He⁺ in a magic-angle cone with a harmonic potential: local-energy bounds

In atomic units, H = −½∇² − 2/r + ½r² acts in the 3D continuum region r < 1, cos θ > 1/√3, with ψ = 0 at r = 1 and ψ = 0 on the cone. Bound E, the second level with the angular factor 3cos²θ − 1, from both sides. Levels are counted within that sector.

Bounds, including intermediate ones, are rounded outwards (lower ones down, upper ones up). Gaps and shortfalls come from the printed numbers.

The term ½r² is at least 0. Removing the wall at r = 1 lowers every level, to the Coulomb level n = 2 + 2 = 4, so E ≥ −2²/(2·4²) = −0.1250. A share 0.073 of the kinetic energy holds −2/r above its level n = 3, −(2/9)/0.073. The other 0.927 sees the empty cavity, whose second level exceeds 41.35, so E ≥ 0.927·41.35 − (2/9)/0.073 ≥ 35.28. The tangent 2/r ≤ (19/32)/r² + 32/19 turns the empty cavity's Bessel order 5/2 into 9/4. That function's second positive zero exceeds 8.757, so E ≥ 8.757²/2 − 32/19 ≥ 36.65.

The angular factor is an eigenfunction of the angular Laplacian with eigenvalue −6. Put r = x and write the radial function as r² f(x). On 0 < x < 1,
  Hf = [−x f″ − 6f′ − (4 − x³)f]/(2x).
The boundary condition is f(1) = 0. Any such f with one simple node and a bounded local energy e = Hf/f is the second eigenfunction of H − e, with eigenvalue 0, so E lies between the extremes of e. The node is put at x = 5/8. For e to stay finite, f needs f′(0) = −(2/3)f(0) (the cusp), f″(1) = −6f′(1) and f″(5/8) = −(48/5)f′(5/8).

Degree 5 allows:
  f = (1 − x)(5 − 8x)(4875 + 9425x − 25129x² + 11792x³) = 24375 − 16250x − 209170x² + 461037x³ − 354328x⁴ + 94336x⁵,
  f′ = −16250 − 418340x + 1383111x² − 1417312x³ + 471680x⁴,
  f″ = −418340 + 2766222x − 4251936x² + 1886720x³,
  2x·Hf = 2993380x − 10228208x² + 10936035x³ − 3315738x⁴ − 586514x⁵ + 461037x⁶ − 354328x⁷ + 94336x⁸,
  e = (598676 − 489084x − 42293x² + 9425x³ − 25129x⁴ + 11792x⁵)/(9750 + 18850x − 50258x² + 23584x³).
Expand both polynomials in x^j(1 − x)^(5 − j):
j | numerator | denominator | ratio
0 | 598676 | 9750 | 61.4
1 | 2504296 | 67600 | 37.0
2 | 3988131 | 122642 | 32.5
3 | 2934802 | 83410 | 35.2
4 | 903886 | 20544 | 44.0
5 | 63387 | 1926 | 32.9
The denominators are positive, so f has no other zero and e is a weighted mean of the ratios. Rows 2 and 0, rounded outwards, prove 32.5 ≤ E ≤ 61.5.

Degree 9 does better:
  f = (1 − x)(5 − 8x)(1125 + 2175x − 1980x² − 5291x³ + 973x⁴ + 9123x⁵ − 7720x⁶ + 1856x⁷) = 5625 − 3750x − 29175x² + 16685x³ + 57808x⁴ − 9362x⁵ − 149415x⁶ + 182624x⁷ − 85888x⁸ + 14848x⁹,
  f′ = −3750 − 58350x + 50055x² + 231232x³ − 46810x⁴ − 896490x⁵ + 1278368x⁶ − 687104x⁷ + 133632x⁸,
  f″ = −58350 + 100110x + 693696x² − 187240x³ − 4482450x⁴ + 7670208x⁵ − 4809728x⁶ + 1069056x⁷,
  2x·Hf = 423450x − 283740x² − 2142203x³ + 233118x⁴ + 9869663x⁵ − 14726071x⁶ + 8259664x⁷ − 1536658x⁸ − 208807x⁹ + 182624x¹⁰ − 85888x¹¹ + 14848x¹²,
  e = (84690 + 163446x − 138985x² − 576251x³ + 698056x⁴ − 208267x⁵ − 6451x⁶ + 9123x⁷ − 7720x⁸ + 1856x⁹)/(2250 + 4350x − 3960x² − 10582x³ + 1946x⁴ + 18246x⁵ − 15440x⁶ + 3712x⁷).
Expand both polynomials in x^j(1 − x)^(9 − j):
j | numerator | denominator | ratio
0 | 84690 | 2250 | 37.640
1 | 925656 | 24600 | 37.628
2 | 4217423 | 111840 | 37.709
3 | 10141302 | 272498 | 37.216
4 | 14145781 | 382394 | 36.993
5 | 11885933 | 318646 | 37.301
6 | 6018482 | 159364 | 37.766
7 | 1783606 | 47238 | 37.758
8 | 287762 | 7656 | 37.586
9 | 19497 | 522 | 37.351
Rows 4 and 6, rounded outwards, prove 36.992 ≤ E ≤ 37.766. Subdivision sharpens that to 37.301 ≤ E ≤ 37.640, with e least near x = 0.46.

The next level in the sector is Δ ≈ 34.0 higher. Polynomials that share a numerical solution's node, near x = 0.6242, are fitted to flatten e about its energy. Checked exactly, they give:
degree | lower | upper | gap/Δ | seconds
7 | 36.5 | 38.5 | 0.059 | 0.01
9 | 37.411 | 37.476 | 0.0019 | 0.02
11 | 37.4424 | 37.4441 | 5.0e-5 | 0.03
13 | 37.443261 | 37.443288 | 7.9e-7 | 0.04

At E ≈ 37.44 the eigenfunction's series begins 1 − 0.667x − 5.16x² + 2.94x³ + 10.4x⁴ − 5.25x⁵, and f/5625 begins 1 − 0.667x − 5.19x² + 2.97x³ + 10.3x⁴ − 1.66x⁵. The printed f of degree 9 has ⟨r⟩ ≈ 0.5701, against 0.5707 for the eigenfunction (both uncertified). Its bounds are 0.010 Δ apart, while its mean energy is only 8.0e-6 Δ below E (from unrounded values). With the node held at 5/8, the fit of degree 13 gives only 37.32 ≤ E ≤ 37.63, a gap of 0.0091 Δ. The comparison bounds fall short of the best upper bound by 1.1 Δ (free atom), 0.064 Δ (shared kinetic energy) and 0.023 Δ (inverse-square tangent).

Local-energy bounds on the same level with ∂ψ/∂r = −σψ at r = 1:
σ | lower | upper
0 | 23.041 | 23.042
1 | 24.179 | 24.180
10 | 31.154 | 31.155
∞ (ψ = 0) | 37.443 | 37.444